Low levels of a rounded cone, bounded by tangent power laws

In the continuum in three dimensions, H = −∇² + V(r) (ħ = 1, mass ½), with V(r) = 0.2√(1 + r²). A level (n,ℓ) has n radial nodes and angular momentum ℓ. Bound (0,0), (0,1), (1,1), (0,3), (2,0), (0,4), (2,1), (1,3) and (3,0), with errors relative to each level's kinetic energy.

Bounds are rounded outwards (lower ones down, upper ones up). Errors and gaps come from the printed numbers.

Here V′ = 0.2r/√(1 + r²) is positive, and V″ = 0.2/(1 + r²)^(3/2). If V is a convex function of h(r), each tangent c + a h lies below V and bounds every level from below, by min–max. Concavity gives upper bounds. Any contact radius t is valid. The tables round the best t, and give the tangent's a and c, the level in the potential a h, and the bound that results. Errors are measured from the middle of the node count's intervals, in the last table.

For h = −1/r, rV″ + 2V′ = 0.2r(3 + 2r²)/(1 + r²)^(3/2) is positive, so V is convex in h. Then a = 0.2t³/√(1 + t²) and c = 0.2(1 + 2t²)/√(1 + t²). The Coulomb levels give E ≥ c − 0.25a²/N², with N = n + ℓ + 1. This is best where t³V′ = 0.2t⁴/√(1 + t²) equals 2N².
level | N | t | a | c | level of a h | lower | error
(0,0) | 1 | 2.2 | 0.8812 | 0.8839 | −0.1941 | 0.689 | 60%
(0,1) | 2 | 3.5 | 2.3557 | 1.4011 | −0.3468 | 1.054 | 33%
(1,1) | 3 | 4.5 | 3.9536 | 1.8005 | −0.4342 | 1.366 | 60%
(0,3) | 4 | 5.5 | 5.9524 | 2.2003 | −0.5536 | 1.646 | 18%
(2,0) | 3 | 4.5 | 3.9536 | 1.8005 | −0.4342 | 1.366 | 88%
(0,4) | 5 | 6.3 | 7.8399 | 2.5202 | −0.6146 | 1.905 | 14%
(2,1) | 4 | 5.5 | 5.9524 | 2.2003 | −0.5536 | 1.646 | 71%
(1,3) | 5 | 6.3 | 7.8399 | 2.5202 | −0.6146 | 1.905 | 39%
(3,0) | 4 | 5.5 | 5.9524 | 2.2003 | −0.5536 | 1.646 | 91%

For h = r², rV″ − V′ = −0.2r³/(1 + r²)^(3/2) is negative, so V is concave in h. Then a = 0.1/√(1 + t²) and c = 0.1(2 + t²)/√(1 + t²). The oscillator gives E ≤ c + M√a, with M = 4n + 2ℓ + 3. This is best where t³V′ = 0.2t⁴/√(1 + t²) equals 0.5M².
level | M | t | a | c | level of a h | upper | error
(0,0) | 3 | 2.9 | 0.03260 | 0.3394 | 0.5417 | 0.882 | 15%
(0,1) | 5 | 4 | 0.024254 | 0.4366 | 0.7787 | 1.216 | 10%
(1,1) | 9 | 5.9 | 0.016711 | 0.6151 | 1.1634 | 1.779 | 16%
(0,3) | 9 | 5.9 | 0.016711 | 0.6151 | 1.1634 | 1.779 | 5.8%
(2,0) | 11 | 6.7 | 0.014762 | 0.6922 | 1.3365 | 2.029 | 19%
(0,4) | 11 | 6.7 | 0.014762 | 0.6922 | 1.3365 | 2.029 | 4.8%
(2,1) | 13 | 7.5 | 0.013216 | 0.7699 | 1.4945 | 2.265 | 17%
(1,3) | 13 | 7.5 | 0.013216 | 0.7699 | 1.4945 | 2.265 | 12%
(3,0) | 15 | 8.3 | 0.0119617 | 0.8480 | 1.6405 | 2.489 | 19%

For h = r, V″ = 0.2/(1 + r²)^(3/2) is positive, so V is convex in h. Then a = 0.2t/√(1 + t²) and c = 0.2/√(1 + t²). By scaling, E ≥ c + ε a^(2/3), where ε is a node-count bound for −∇² + r.
level | ε | t | a | c | level of a h | lower | error
(0,0) | 2.3381 | 2.7 | 0.18755 | 0.06946 | 0.76608 | 0.8355 | 2.8%
(0,1) | 3.3612 | 3.9 | 0.193733 | 0.04968 | 1.12537 | 1.1750 | 0.88%
(1,1) | 4.8844 | 5.6 | 0.1968855 | 0.03516 | 1.65305 | 1.6882 | 0.96%
(0,3) | 5.0509 | 5.8 | 0.197092 | 0.03398 | 1.71060 | 1.7445 | 0.22%
(2,0) | 5.5205 | 6.3 | 0.197527 | 0.03135 | 1.87239 | 1.9037 | 1.4%
(0,4) | 5.7944 | 6.6 | 0.1977431 | 0.029961 | 1.966721 | 1.99668 | 0.13%
(2,1) | 6.2076 | 7.1 | 0.198045 | 0.02789 | 2.10911 | 2.1370 | 0.81%
(1,3) | 6.3321 | 7.2 | 0.198098 | 0.02751 | 2.15180 | 2.1793 | 0.35%
(3,0) | 6.7867 | 7.8 | 0.198376 | 0.02543 | 2.30844 | 2.3338 | 1.0%

A validated node count gives the true levels. They are shown with the gap between the best bounds above, the uncertified kinetic energy and mean radius, and the local power 1 + rV″/V′ there:
level | E between | envelope gap | ⟨T⟩ | ⟨r⟩ | power
(0,0) | 0.84265 and 0.84266 | 18% | 0.255 | 2.73 | 1.12
(0,1) | 1.17828 and 1.17829 | 11% | 0.374 | 3.88 | 1.06
(1,1) | 1.69346 and 1.69347 | 17% | 0.550 | 5.60 | 1.03
(0,3) | 1.74577 and 1.74578 | 6.1% | 0.570 | 5.79 | 1.03
(2,0) | 1.91217 and 1.91218 | 20% | 0.622 | 6.33 | 1.02
(0,4) | 1.997531 and 1.997532 | 4.9% | 0.655 | 6.63 | 1.02
(2,1) | 2.14267 and 2.14268 | 18% | 0.702 | 7.11 | 1.02
(1,3) | 2.18177 and 2.18178 | 12% | 0.717 | 7.24 | 1.02
(3,0) | 2.34175 and 2.34176 | 20% | 0.768 | 7.77 | 1.02

Of the eight steps between these levels in order of energy, the envelopes prove (0,0) < (0,1), (0,1) < (1,1), (0,3) < (2,0), (0,4) < (2,1) and (1,3) < (3,0). Convexity in −1/r itself (Baumgartner–Grosse–Martin) puts (2,0) above (1,1), (1,3) above (0,4) and (3,0) above (2,1), in fact by 0.22, 0.18 and 0.20. Concavity in r² puts (1,1) below (0,3) and (2,1) below (1,3), in fact by 0.052 and 0.039.